A two-dimensional exciton with Rashba coupling in both bands

In effective atomic units, H = ½p² + (σ_xp_y − σ_yp_x) + 0.75(τ_xp_y − τ_yp_x) − 1/r describes the relative motion at zero total momentum, with Pauli matrices σ and τ for the two carriers and no exchange. Enclose E, the lowest level with J_z = L_z + (σ_z + τ_z)/2 = 1, in the 2D continuum.

Bounds, including intermediate ones, are rounded outwards (lower ones down, upper ones up), and each ε up to which W ≥ 0 is proved is rounded down. Gaps and percentages come from the printed numbers.

Without the attraction, H₀ has the lowest band ½p² − √((1.75p_y)² + (1.75p_x)²). Its minimum is at |p| = 1.75, where the energy is E₀ = −1.75²/2 = −49/32.

Absorbing the coupling into a matrix gauge field costs at most (3.0625 + 3.0625)/2, so the diamagnetic inequality gives E ≥ −2 − 3.0625 = −5.0625. Giving 0.265p² to the attraction puts its lowest level in this sector, n = 1/2, at −2/0.53. Then the band of H₀ − 0.265p² starts at −1.75²/0.94 ≥ −3.258. Together, E ≥ −7.032. From above, the trial function e^(−λr) with n, m, spin = 1/2, 0, ↑↑ has ⟨H⟩ = 0.5λ² − 2λ, and λ = 2 gives E ≤ −2.

To prove E ≥ ε, show that H − ε has no negative eigenvalue. For a share t of the kinetic energy, write H − ε = [t(p² + λ²)/2 − 1/r] + W. The bracket is diagonal in the Sturmians, which are Coulomb functions with the common exponent λ and ⟨1/r⟩ = 1. Its entries are tλn − 1, with n = radial nodes + |m| + ½, so only the first few are negative. If W ≥ 0, then W ≥ WP(PWP)⁻¹PW for any projector P (Aronszajn), and with P on a few Sturmians that leaves a finite matrix. For one function φ, with w = ⟨s, Wφ⟩ on each Sturmian s, the determinant changes sign, so that one negative eigenvalue is lifted, if ⟨φ, Wφ⟩ + Σw²/(tλn − 1) < 0. Sturmians left out of a table have w = 0.

Take t = 0.4, λ = 3 and ε = −4.36. Then the band of H₀ − 0.2p² starts at −1.75²/1.2 = −245/96. That is at least ε + tλ²/2 = −2.56, so W ≥ 0. For the single Sturmian φ with n, m, spin = 1/2, 0, ↑↑,
  Wφ = [0.9/r − 0.14 + (σ_xp_y − σ_yp_x) + 0.75(τ_xp_y − τ_yp_x)]φ.
The table has each operator's element between s and φ at λ = 1. By scaling, w is their sum with the weights −0.14/3 ≈ −0.046667, 1 and 0.75, plus 0.9 for s = φ.
s (n, m, spin) | overlap | σ_xp_y − σ_yp_x | τ_xp_y − τ_yp_x | w | tλn − 1 | w²/(tλn − 1)
1/2, 0, ↑↑ | 1/2 | 0 | 0 | 0.8767 | −0.4 | −1.922
3/2, 0, ↑↑ | −1/2 | 0 | 0 | 0.02333 | 0.8 | 6.8e-4
3/2, 1, ↑↓ | 0 | 0 | √2/2 | 0.5303 | 0.8 | 0.3515
3/2, 1, ↓↑ | 0 | √2/2 | 0 | 0.7071 | 0.8 | 0.6250
The last column and ⟨φ, Wφ⟩ = 0.8767 add up to −0.068 < 0. That lifts the bracket's only negative entry, so E ≥ −4.36.

A mixture φ = Σ c·s does better, at t = 0.4, λ = 2.5 and ε = −3.91. Then the band of H₀ − 0.2p² starts at −1.75²/1.2 = −245/96. That covers ε + tλ²/2 = −2.66. With ⟨X⟩ for ⟨s, Xφ⟩ at λ = 2.5,
  w = ⟨s, Wφ⟩ = 1.5·n·c + 0.785⟨1⟩ + ⟨σ_xp_y − σ_yp_x⟩ + 0.75⟨τ_xp_y − τ_yp_x⟩.
s (n, m, spin) | c | ⟨1⟩ | ⟨σ_xp_y − σ_yp_x⟩ | ⟨τ_xp_y − τ_yp_x⟩ | w | tλn − 1 | w²/(tλn − 1)
1/2, 0, ↑↑ | 20 | 3.8000 | −2.8284 | −1.4142 | 14.094 | −0.5 | −397.28
3/2, 0, ↑↑ | 1 | −3.4000 | 0 | 0 | −0.41900 | 0.5 | 0.351
3/2, 1, ↑↓ | −2 | −1.20000 | 0 | 14.1421 | 5.1646 | 0.5 | 53.346
3/2, 1, ↓↑ | −4 | −2.40000 | 14.1421 | 0 | 3.2581 | 0.5 | 21.230
5/2, 0, ↑↑ | 0 | −0.40000 | 2.8284 | 1.4142 | 3.5751 | 1.5 | 8.5209
5/2, 1, ↑↓ | 0 | 0.69282 | 0 | 1.2247 | 1.4624 | 1.5 | 1.43
5/2, 1, ↓↑ | 0 | 1.3856 | 1.2247 | 0 | 2.3124 | 1.5 | 3.5648
5/2, 2, ↓↓ | 0 | 0 | −3.4641 | −6.9282 | −8.6603 | 1.5 | 50.001
Here Σ cw = 258.1 and the last column sums to −258.8. Their total is negative, so E ≥ −3.91.

Now P takes all Sturmians with n ≤ N. The upper bound is Rayleigh–Ritz's in the same shells, with its own λ, and both are checked in interval arithmetic.
N | functions | λ | t | lower | upper | gap/binding | seconds, given λ
1/2 | 1 | 2.9 | 0.41 | −4.32 | −2.0 | 1.1 | 0.009
3/2 | 4 | 2.9 | 0.35 | −3.85 | −3.25 | 0.27 | 0.007
5/2 | 8 | 2.9 | 0.339 | −3.748 | −3.688 | 0.027 | 0.009
9/2 | 16 | 2.9 | 0.337 | −3.72975 | −3.7282 | 7.1e-4 | 0.01
13/2 | 24 | 2.9 | 0.337 | −3.729312 | −3.729276 | 1.6e-5 | 0.01
19/2 | 36 | 2.9 | 0.33 | −3.72930132 | −3.72930119 | 5.9e-8 | 0.009
The binding energy obeys 2.19805119 ≤ E₀ − E ≤ 2.19805132, and relative gaps use its lower end. The earlier lower bounds fall short of the best upper one by 61% (diamagnetic inequality), 150% (shared kinetic energy), 29% (one-function projection) and 8.2% (mixture).

Perturbation theory from −2 adds −1.5625 (|m| = 1) at second order. Its total, −3.563, is above the best upper bound by 7.6% of the binding energy.

At N = 13/2 and λ = 2.9, a small t leaves more Sturmians with tλn < 1, and a large t makes W ≥ 0 fail sooner:
t | 1/(tλ) | W ≥ 0 is proved up to ε = | lower
0.03 | 11.5 | −1.705 | none found
0.08 | 4.31 | −2.001 | −3.72970
0.2 | 1.72 | −2.756 | −3.729363
0.337 | 1.02 | −3.727 | −3.729312
0.66 | 0.522 | −7.279 | −7.29

The best Ritz function's moments (uncertified), with the first trial's in brackets, are ⟨1/r⟩ ≈ 3.90 (4.00), ⟨r⟩ ≈ 0.506 (0.500), ⟨σ_xp_y − σ_yp_x⟩ ≈ −2.09 (0), ⟨τ_xp_y − τ_yp_x⟩ ≈ −1.96 (0), ⟨σ_z⟩ ≈ 0.496 (1.00) and ⟨σ·τ⟩ ≈ 0.994 (1.00). The weights of abs(m) = 0, 1 and 2 are 0.6116, 0.3140 and 0.0744.

Other levels, bounded the same way:
sector | level | lower | upper | level − E ≥ | ≤
J_z = 0, even mirror parity | 1 | −4.4036 | −4.4035 | −0.6743 | −0.6741
J_z = 0, odd mirror parity | 1 | −2.0618 | −2.0617 | 1.6675 | 1.6677
J_z = 2 | 1 | −2.2289 | −2.2288 | 1.5004 | 1.5006

The sector's lowest level of H + g(σ_xp_y − σ_yp_x) is concave in g, and its slope is the mean ⟨σ_xp_y − σ_yp_x⟩. So the chords between lower bounds at ±g and E ≤ −3.72930119 enclose that mean.
g | lower at g | lower at −g | mean ≥ | ≤
0.3 | −4.41025796 | −3.16499345 | −2.27 | −1.88
0.03 | −3.79247438 | −3.66728220 | −2.106 | −2.067
0.003 | −3.73556702 | −3.72304715 | −2.0887 | −2.0846